Two qubits with ZZ coupling, and two modes with transverse and anisotropic coupling

With Pauli matrices X, Y, Z and untruncated oscillators a and b, in units of a's quantum,
H = 0.5(Z₁ + Z₂) − 0.25Z₁Z₂ + a†a + b†b + 0.6(X₁ + X₂)(a + a†) + [(0.4X₂ + 0.2iY₂)b† + h.c.].
Bound the ground energy E from below, by sums of squares and by constraints on the ground state's moments.

Bounds are rounded outwards (lower ones down, upper ones up). Gaps and percentages come from the printed numbers, unless stated otherwise.

H is real and commutes with Z₁Z₂(−1)^(a†a + b†b). A Ritz state with up to 16 quanta gives E ≤ −1.93809962, which is S ≈ 0.688 below the uncoupled level at −1.250. Dropping the squares A†A with A = 0.6(X₁ + X₂) + a and A†A with A = 0.4X₂ + 0.2iY₂ + b leaves −0.92 + 0.5Z₁ + 0.66Z₂ − 0.72X₁X₂ − 0.25Z₁Z₂, so E ≥ −2.5353, a gap of 0.87 S.

Any other squares A†A may be dropped too, if what remains acts on the qubits alone. Letting A combine a, a†, b, b† and qubit operators of the same symmetry gives −2.0396, closing 83% of that gap. Further terms in A, the best pair first, with the runners-up in brackets:
X₁X₂a and X₁X₂a†: −1.9788, 93% closed (in their place, the pair with Z₁Z₂a would reach about −1.9960 and that with Z₂a −1.9962).
Z₂b and Z₂b†: −1.9460, 99% closed (in their place, the pair with iX₁Y₂b would reach about −1.9498 and that with X₁X₂b −1.9672).
Y₁Y₂a and Y₁Y₂a†: −1.9427, 99% closed (in their place, the pair with Z₁Z₂a would reach about −1.9434 and that with X₁X₂b −1.9442).
X₁X₂b and X₁X₂b†: −1.9406, 99.6% closed (in their place, the pair with Z₁b would reach about −1.9423 and that with Y₁Y₂b −1.9425).

Pruned and rounded, such a certificate is H = R + Σ Qᵢⱼvᵢ†vⱼ, with Q positive semidefinite and given by its lower triangle:
v = (X₁, X₂, iY₂, X₁Z₂, Z₁X₂, a, a†, b, b†, X₁X₂a, X₁X₂a†),
Q = [0.143; 0.314, 0.86; −0.07, −0.164, 0.329; 0.086, 0.191, −0.154, 0.097; 0.112, 0.25, 0.125, 0, 0.202; 0.271, 0.601, −0.167, 0.178, 0.194, 0.525; −0.083, −0.185, −0.167, 0.028, −0.194, −0.136, 0.199; −0.022, 0.335, 0.087, −0.052, 0.045, −0.059, −0.054, 0.958; 0.022, 0.065, −0.113, 0.052, −0.045, 0.054, 0.059, 0, 0.042; 0.092, 0.206, 0.103, 0, 0.165, 0.16, −0.16, 0.037, −0.037, 0.138; 0.092, 0.206, 0.103, 0, 0.165, 0.16, −0.16, 0.037, −0.037, 0.136, 0.138].
Expanding reproduces H's terms with oscillators, for example:
X₁a: 0.271 − 0.083 + 0.206 + 0.206 = 0.6
X₂a: 0.092 + 0.092 + 0.601 − 0.185 = 0.6
X₂b: 0.335 + 0.065 = 0.4
iY₂b: −0.087 − 0.113 = −0.2
a†a: 0.525 + 0.199 + 0.138 + 0.138 = 1
b†b: 0.958 + 0.042 = 1
iY₁a: 0.165 − 0.165 = 0
iY₂a: 0.167 − 0.167 = 0
X₁b: −0.022 + 0.022 = 0
X₁Z₂a: −0.103 − 0.103 + 0.178 + 0.028 = 0
What remains is R = −2.01, so E ≥ −2.01. This short version closes 88% of the first gap.

Allowing every A that is linear in the oscillators is the same as minimizing ⟨H⟩ over moments of degree 2 with all ⟨A†A⟩ ≥ 0, and gives −1.9392. An eigenstate also has ⟨[H, O]⟩ = 0, which that optimum violates. Of the most violated cases, these four gain most, with shares from unrounded bounds:
[H, X₂b] = −0.4 + 0.2Z₂ − X₂b + iY₂b − 0.5iZ₁Y₂b − 0.4(Z₂b² − Z₂b†b) has the mean 0.0054. Imposed alone, it closes 1.4% of what is left.
[H, X₁a] = −0.6 − 0.6X₁X₂ − X₁a + iY₁a − 0.5iY₁Z₂a has the mean 0.0041. Imposed alone, it closes 1.3% of what is left.
[H, Z₁X₂b] = −0.4Z₁ + 0.2Z₁Z₂ − 0.5iY₂b − Z₁X₂b + iZ₁Y₂b − 1.2i(Y₁X₂ab + Y₁X₂a†b) − 0.4(Z₁Z₂b² − Z₁Z₂b†b) has the mean 0.0053. Imposed alone, it closes under 1% of what is left.
[H, iY₁b] = −0.4iY₁X₂ + 0.2Y₁Y₂ + X₁b − iY₁b − 0.5X₁Z₂b − 1.2(Z₁ab + Z₁a†b) has the mean −0.0054. Imposed alone, it closes under 1% of what is left.
A ground state has ⟨O†[H, O]⟩ ≥ 0 as well, since O cannot lower its energy. The cases that limit the fourth moments are
O = a²: ⟨1.2(X₁a†²a + X₂a†²a) + 2a†²a²⟩ ≤ 0.
O = ab: ⟨0.4X₂a†b†a + 0.2iY₂a†b†a + 0.6(X₁a†b†b + X₂a†b†b) + 2a†b†ab⟩ ≤ 0.
O = b²: ⟨0.8X₂b†²b + 0.4iY₂b†²b + 2b†²b²⟩ ≤ 0.

In the table O runs over the products whose commutator fits the degree, and ⟨Oᵢ†[H, Oⱼ]⟩ is a positive matrix.
constraints | moments | lower bound | gap/S | time
degree 2: squares | 65 | −1.9392 | 0.0016 | 10 ms
and [H, O] | 65 | −1.93893 | 0.0012 | 10 ms
and O†[H, O] | 65 | −1.93893 | 0.0012 | 30 ms
degree 4: squares alone | 291 | −1.9392 | 0.0016 | 0.2 s
and O†[H, O] for O = a², ab, b² | 291 | −1.938176 | 1.1e-4 | 0.1 s
and [H, O] | 291 | −1.938135 | 5.1e-5 | 0.2 s
and O†[H, O] | 291 | −1.93809964 | 2.9e-8 | 0.7 s
Squares of degree 4 alone gain nothing, as their quartic terms cannot cancel. The solver's residuals are bounded with the ground state's ‖aᵏψ‖ ≤ 1.2ᵏ and ‖bᵏψ‖ ≤ 0.6ᵏ, which follow from taking those powers for O. Maximizing ⟨H⟩ under the last row's constraints gives E ≤ −1.9380910 with no trial state.

With ⟨H⟩ held below the Ritz bound, the sixth row encloses these moments of the equal mixture of ground states:
moment | first row's optimum (uncertified) | proved
⟨Z₁⟩ | −0.588 | [−0.589, −0.587]
⟨Z₂⟩ | −0.533 | [−0.532, −0.530]
⟨Z₁Z₂⟩ | 0.411 | [0.409, 0.412]
⟨X₁a⟩ | −0.781 | [−0.783, −0.780]
⟨X₂a⟩ | −0.776 | [−0.782, −0.779]
⟨X₂b⟩ | −0.318 | [−0.3180, −0.3174]
⟨iY₂b⟩ | 0.126 | [0.1238, 0.1243]
⟨a²⟩ | 0.935 | [0.936, 0.939]
⟨a†a⟩ | 0.792 | [0.794, 0.798]